Blume–Capel model on the rectangular lattice, with J₁, J₂, h and D

The infinite rectangular lattice consists of the integer points (x, y), with metric R² = x² + 2y². Each site has a spin S = 0 or ±1, and H = Σ J SᵢSⱼ + Σ D Sᵢ² − Σ h Sᵢ, counting each pair once, with couplings labelled by symmetry class.

class | R² | example | pairs per site
1 | 1 | (0,0) to (1,0) | 1
2 | 2 | (0,0) to (0,1) | 1

Bound the ground-state energy per site, E₀, for (J₁, J₂, h, D) = (3, 1, 7, 2), (8, −1, 15, 4), (5, 2, 1, 2), (3, −2, 2, 1), (−8, −2, 1, 2) and (−6, 4, 3, 1).

With spatial averages M = ⟨S⟩, Q = ⟨S²⟩ and C = ⟨SᵢSⱼ⟩, the energy per site is E = J₁C₁ + J₂C₂ − hM + DQ. An inequality that holds in every state of a small cluster can be averaged over all the cluster's symmetry images. That makes it a linear constraint on these moments in any configuration, periodic or not. Below, a, b, c, … are the values on a cluster's sites, in order, and brackets give the classes of their pairs. Each step adds a constraint that the last optimum violates, and minimizes E again. The steps were picked from a wider search, with the final certificate known.

For (3, 1, 7, 2), E = −7M + 2Q + 3C₁ + C₂. Term by term, E ≥ −11 at the moments (M, Q, C₁, C₂) = (1, 0, −1, −1).
On the site a (0,0), the integer N = a has ⟨N⟩ = M and ⟨N²⟩ = Q, so N(N−1) ≥ 0 gives L₁ = −M + Q ≥ 0. It was −1 at the last optimum; now linear programming gives E ≥ −9 at (1, 1, −1, −1).
On (0,0), (1,0) [in class 1], (a+b−1)(a+b−2) ≥ 0 gives L₂ = 1 − 3M + Q + C₁ ≥ 0. It was −2; now E ≥ −13/3 at (1/3, 1, −1, −1).
On (0,0), (0,1) [in class 2], (a+b)(a+b−1) ≥ 0 gives L₃ = −M + Q + C₂ ≥ 0. It was −1/3; now E ≥ −4 at (1/3, 1, −1, −2/3).
On the sites of L₂, (a+b)(a+b−1) ≥ 0 gives L₄ = −M + Q + C₁ ≥ 0. It was −1/3; now E ≥ −7/2 at (1/2, 1, −1/2, −1/2).
On the sites of L₂, −a − b + ab ≥ −1 in all 3² states, so L₅ = 1 − 2M + C₁ ≥ 0. It was −1/2; now E ≥ −5/2 at (1/2, 1/2, 0, 0).
The certificate is E + 5/2 = (1/2)L₁ + L₃ + (1/2)L₄ + (5/2)L₅, in which no term is negative. From above, a search of periodic cells suggests S = +1 where x + y ≡ 0 mod 2; otherwise S = 0 (2-site cell). Per cell SᵢSⱼ sums to 0 over 2 and 0 over 2 pairs, which matches the optimum, so E₀ = −5/2.
Relative to the ordering energy (a uniformly random configuration’s energy minus this one’s), 4/3 + 5/2 = 23/6, the gap went 222%, 170%, 48%, 39%, 26%, 0, and dropping one constraint reopens it to 26% (L₃), 13% (L₄) or 26% (L₅). Dropping just L₁ costs nothing. For general couplings the multipliers are (h + D − 2J₁ − 2J₂)/2 on L₁, J₂ on L₃, (2J₁ − h + D)/2 on L₄ and (h − D)/2 on L₅. Varying D alone, the proof holds for 1 ≤ D ≤ 7. Below 1 the structure is beaten by S = −1 where x + y ≡ 0 mod 2; otherwise S = +1 (2-site cell), with moments (0, 1, −1, −1).

For (8, −1, 15, 4), E = −15M + 4Q + 8C₁ − C₂. With L₁ to L₅, E ≥ −13/2 at (1/2, 1/2, 0, 1).
On the sites of L₃, (a−b)(a−b−1) ≥ 0 gives L₆ = Q − C₂ ≥ 0. It was −1/2; now E ≥ −6 at (1/2, 1/2, 0, 1/2).
The certificate is E + 6 = L₁ + 2L₄ + 6L₅ + L₆. Take S = +1 where x ≡ 0 mod 2; otherwise S = 0 (2-site cell). Per cell SᵢSⱼ sums to 0 over 2 and 1 over 2 pairs, which matches the optimum, so E₀ = −6.
Relative to the ordering energy, 8/3 + 6 = 26/3, the gap went 5.8%, 0, and dropping one constraint reopens it to 23% (L₄), 29% (L₅) or 5.8% (L₆). Dropping just L₁ costs nothing. As C₁ = −L₁ + L₄, any configuration within ε of E₀ has −ε ≤ C₁ ≤ (1/2)ε.

For (5, 2, 1, 2), E = −M + 2Q + 5C₁ + 2C₂. With L₁ to L₆, E ≥ −6 at (−1, 0, −1, −1).
On the sites of L₂, (a+b)(a+b+1) ≥ 0 gives L₇ = M + Q + C₁ ≥ 0. It was −2; now E ≥ −5 at (0, 1, −1, −1).
The certificate is E + 5 = (3/2)L₃ + (1/2)L₇ + (9/2)(1 + C₁) + (1/2)(1 + C₂). Take S = −1 where x + y ≡ 0 mod 2; otherwise S = +1 (2-site cell). Per cell SᵢSⱼ sums to −2 over 2 and −2 over 2 pairs, which matches the optimum, so E₀ = −5.
Relative to the ordering energy, 4/3 + 5 = 19/3, the gap went 16%, 0, and dropping one constraint reopens it to 16% (L₇). Dropping just L₃ costs nothing. The simpler choice of S = +1 everywhere has moments (1, 1, 1, 1), so the certificate's nonzero terms are L₃ = 1, L₇ = 3, 1 + C₁ = 2 and 1 + C₂ = 2, and it lies (3/2)·1 + (1/2)·3 + (9/2)·2 + (1/2)·2 = 13 above the lower bound.

For (3, −2, 2, 1), E = −2M + Q + 3C₁ − 2C₂. With L₁ to L₇, E ≥ −4 at (0, 1, −1, 1).
The certificate is E + 4 = 2L₄ + (1 − Q) + (1 + C₁) + 2(1 − C₂). Take S = −1 where x ≡ 0 mod 2; otherwise S = +1 (2-site cell). Per cell SᵢSⱼ sums to −2 over 2 and 2 over 2 pairs, which matches the optimum, so E₀ = −4.
For general couplings the multipliers are h on L₄, h − D on (1 − Q), J₁ − h on (1 + C₁) and −J₂ on (1 − C₂). Varying h alone, the proof holds for 1 ≤ h ≤ 3.

For (−8, −2, 1, 2), E = −M + 2Q − 8C₁ − 2C₂. With L₁ to L₇, E ≥ −9 at (1, 1, 1, 1).
The certificate is E + 9 = L₁ + L₆ + 8(1 − C₁) + (1 − C₂). Take S = +1 everywhere. Per cell SᵢSⱼ sums to 1 over 1 and 1 over 1 pairs, which matches the optimum, so E₀ = −9.
Relative to the ordering energy, 4/3 + 9 = 31/3, dropping one constraint reopens the gap to 9.7% (L₆). Dropping just L₁ costs nothing. For general couplings the multipliers are h on L₁, D − h on L₆, −J₁ on (1 − C₁) and h − J₂ − D on (1 − C₂). Varying h alone, the proof holds for 0 ≤ h ≤ 2.

For (−6, 4, 3, 1), E = −3M + Q − 6C₁ + 4C₂. With L₁ to L₇, E ≥ −9 at (0, 1, 1, −1).
The certificate is E + 9 = 3L₃ + 2(1 − Q) + 6(1 − C₁) + (1 + C₂). Take S = −1 where y ≡ 0 mod 2; otherwise S = +1 (2-site cell). Per cell SᵢSⱼ sums to 2 over 2 and −2 over 2 pairs, which matches the optimum, so E₀ = −9.
Relative to the ordering energy, 2/3 + 9 = 29/3, dropping one constraint reopens the gap to 31% (L₃). The simpler choice of S = +1 everywhere has moments (1, 1, 1, 1), so the certificate's nonzero terms are L₃ = 1 and 1 + C₂ = 2, and it lies 3·1 + 2 = 5 above the lower bound.

The searches whose results were kept took 0.2 s.